Weighted clusters for the spin-1/2 ring-exchange model on a four-coordinated tetragonal net, J = (1, 0.5, 0.2), K = 1

Spins 1/2 sit on an infinite four-coordinated tetragonal net. Its 3D cell has eight sites (A1 to A8), and A7(0,0,−1) is A7 shifted by (0,0,−1) cells. Each cell's 16 bonds form three symmetry classes:
class 1, J₁ = 1: A1–A7, A1–A7(0,0,−1), A2–A3, A2–A3(0,0,−1), A4–A8, A4–A8(0,0,1), A5–A6, A5–A6(0,0,1) (making chains)
class 2, J₂ = 0.5: A1–A2, A3–A7, A4–A5, A6–A8 (making dimers)
class 3, J₃ = 0.2: A1–A8(0,−1,0), A2–A4, A3–A5(1,0,0), A6–A7(−1,1,0) (making dimers)
H = Σ J Sᵢ·Sⱼ + K Σ R counts each bond once, with K = 1 and ħ = 1. Each cell has a term R on the rings A1–A2–A3(0,0,−1)–A7(0,0,−1), A1–A2–A3–A7, A4–A5–A6–A8 and A4–A5–A6(0,0,1)–A8(0,0,1). It is the cyclic permutation of the four spins plus its inverse. Bound the ground-state energy per site, e.

Bounds are rounded outwards (lower ones down, upper ones up). Gaps and percentages come from the printed numbers.

Let c₁, c₂, c₃ be the means of ⟨S·S⟩ over each class and r that of ⟨R⟩ over the rings. Then e = c₁ + 0.25 c₂ + 0.1 c₃ + 0.5 r. One bond has S·S = −3/4, 1/4 at total spin 0, 1, with levels −0.75, 0.25 in class 1; −0.375, 0.125 in class 2; −0.15, 0.05 in class 3. R lies between −2 and 2. Term by term, e ≥ −0.75 − (1/2) × 0.375 − (1/2) × 0.15 − (1/2) × 2 = −2.0125.

Any state bounds e from above. These repeat a unit along the given cell vectors, perhaps with commuting or disjoint gates on top, so that interval arithmetic can evaluate them on the infinite lattice.
optimized unit | repeated by | e ≤
eight unentangled spins | (1,0,0) (0,1,0) (0,0,1) | −0.3375 + 10⁻⁶
two 12-site clusters | (1,0,0) (0,1,2) (0,1,−1) | −0.9189
two 12-site clusters joined by two 4-site gates | (1,0,1) (1,0,−2) (0,1,2) | −0.9704

For Anderson's cluster bound, spread one cell's total couplings, 8 for c₁, 2 for c₂, 0.8 for c₃ and 4 for r, over the matching terms in a cluster, to make an operator W. Averaged over its symmetry copies, ⟨W⟩ = 8e in the ground state, so e ≥ λ/8 for its lowest eigenvalue λ. The weights can be tuned, and other terms added with weights that cancel over equivalent places, since neither changes that average. These are five of 38 clusters tried with tuned weights, each the best trade-off of bound and simplicity in its size range, except IV, picked as a weaker contrast:
I, a square with four of its eight neighbours: A1, A2, A3, A7, A2(0,0,1), A1(0,0,1), A7(0,0,−1), A6(1,−1,0)
II, a class-1 bond with its six neighbours and two further sites: A1, A7, A2, A3, A1(0,0,1), A7(0,0,−1), A8(0,−1,0), A6(1,−1,0), A2(0,0,1), A3(0,0,−1)
III, a class-2 bond with its six neighbours and four further sites: A1, A2, A4, A8(0,−1,0), A3, A7, A3(0,0,−1), A7(0,0,−1), A1(0,0,1), A1(0,0,−1), A2(0,0,1), A2(0,0,−1)
IV, a class-3 bond with its six neighbours and four further sites: A1, A8(0,−1,0), A2, A6(0,−1,0), A7, A4(0,−1,0), A7(0,0,−1), A4(0,−1,−1), A3, A3(0,0,−1), A5(0,−1,0), A5(0,−1,−1)
V, a class-2 bond with its six neighbours and eight further sites: A1, A2, A4, A8(0,−1,0), A3, A7, A3(0,0,−1), A7(0,0,−1), A1(0,0,1), A1(0,0,−1), A2(0,0,1), A2(0,0,−1), A5(1,0,0), A5(1,0,−1), A6(1,−1,0), A6(1,−1,−1)

The table has certified lower bounds on e, with the number of free weights in brackets. The gap is from a row's best bound to the best trial state's energy, relative to 1.0954, that state's depth below the infinite-temperature energy 0.125.
cluster | sites | bonds by class | equal weights | tuned weights | added pair terms | added four-site terms | gap | seconds
I | 8 | 5+3+1 | −1.2112 | −1.2001 (7) | −1.1311 (17) | −1.0921 (97) | 11% | 0.6
II | 10 | 6+4+2 | −1.1436 | −1.0905 (5) | −1.0898 (12) | −1.0756 (98) | 9.6% | 3
III | 12 | 8+5+2 | −1.0949 | −1.0618 (4) | −1.0588 (7) | −1.0532 (55) | 7.6% | 7
IV | 12 | 8+6+1 | −1.2305 | −1.2295 (2) | −1.2294 (4) | −1.2289 (12) | 24% | 0.8
V | 16 | 8+5+6 | −1.0928 | −1.0606 (5) | −1.0543 (17) | not run | 7.7% | 31
On III, tuned weights close 27% of the gap from −1.0949, added pair terms 2.4% and added four-site terms 4.5%. The 10 sites of II beat the 12 of IV by 0.1533.

Number the sites of III from 1 to 12. Each row's terms share its weight evenly.
for | terms | equal weight | mean in a ground state of that W | tuned weight
c₁ | 1–6, 1–8, 2–5, 2–7 | 4 | −0.194 | 5.7
c₁ | 5–11, 6–9, 7–12, 8–10 | 4 | −0.227 | 2.3
c₂ | 1–2 | 0.4 | −0.025 | 1.1
c₂ | 5–6, 7–8 | 0.8 | −0.199 | 0.7
c₂ | 9–11, 10–12 | 0.8 | −0.185 | 0.2
c₃ | 1–4, 2–3 | 0.8 | −0.156 | 0.8
r | 1–2–5–6, 1–2–7–8 | 2 | −1.433 | 2.7
r | 9–11–5–6, 10–12–7–8 | 2 | −1.884 | 1.3
Equal weights let r be −1.884 on 9–11–5–6 but −1.433 on the equivalent 1–2–5–6. Tuning gives these two terms the weights 0.65 and 1.4, and both means become −1.639 in a mixture of the tuned W's lowest states. For total Sᶻ = 0, 1, 2, 3, 4, W's lowest levels are −8.4948, −8.4948, −8.4948, −7.1501, −6.0473, and no other sector goes below the least of them. With these rounded weights, interval Cholesky factorization proves W ≥ −8.4948, so e ≥ −1.0619. The table's −1.0618 comes from a separate certificate, with the weights tuned to seven decimals.

That optimum still tells apart operators that the lattice makes equivalent. Added terms equalize the set below, the best of up to four tried, using one of the three further free weights.
added terms | mean beforehand | weight
S·S on 1–5, 1–7, 2–6, 2–8 | −0.018 | −1.1
S·S on 5–9, 6–11, 7–10, 8–12 | 0.017 | 1.1
The eight earlier weights are now 3.8, 4.2, 0, 0.9, 1.1, 0.8, 2.9, 1.1. With this rounding, W ≥ −8.4733, so e ≥ −1.0592, a gain of 0.0027. The table's −1.0588 comes from a separate certificate, with all seven free weights tuned to seven decimals.

The best lower bound is the table's entry for III with added four-site terms, whose certificate isn't printed. So −1.0532 ≤ e ≤ −0.9704, which is 0.6329 to 0.7157 below the unentangled state's −0.3375. Diagonalizing 16 sites with periods (1,0,0) (0,1,0) (0,0,2) gives an uncertified −1.0751, which the lower bound rules out for the infinite lattice.
uncertified mean | optimum of cluster III | best trial state | difference × coefficient in e
c₁ | −0.1913 | −0.1530 | 0.0383
c₂ | −0.1595 | −0.1617 | −0.0006
c₃ | −0.0826 | −0.0002 | 0.0082
r | −1.6274 | −1.5540 | 0.0367
The last column adds up to 0.0826, which differs from cluster III's gap of 0.0828 owing to rounding.

Retuning cluster III, without added terms, at other values of K gives these bounds, beside its uncertified means:
K | e ≥ | c₁ | c₂ | c₃ | r
0.25 | −0.5299 | −0.41 | −0.15 | −0.22 | −0.51
0.5 | −0.6682 | −0.26 | −0.15 | −0.13 | −1.45
0.75 | −0.8597 | −0.22 | −0.15 | −0.11 | −1.59
1.25 | −1.2683 | −0.18 | −0.16 | −0.07 | −1.66
1.5 | −1.4771 | −0.17 | −0.16 | −0.06 | −1.68
2 | −1.8993 | −0.16 | −0.17 | −0.05 | −1.70
Used as a trial state at another K, the original ground state has energy e + (0.5 r)(K − 1), which can't be below that row's bound. Since e ≤ −0.9704, K = 2 gives r ≥ (−1.8993 + 0.9704)/0.5 ≥ −1.858 and K = 0.5 gives r ≤ (−0.6682 + 0.9704)/(−0.25) ≤ −1.208.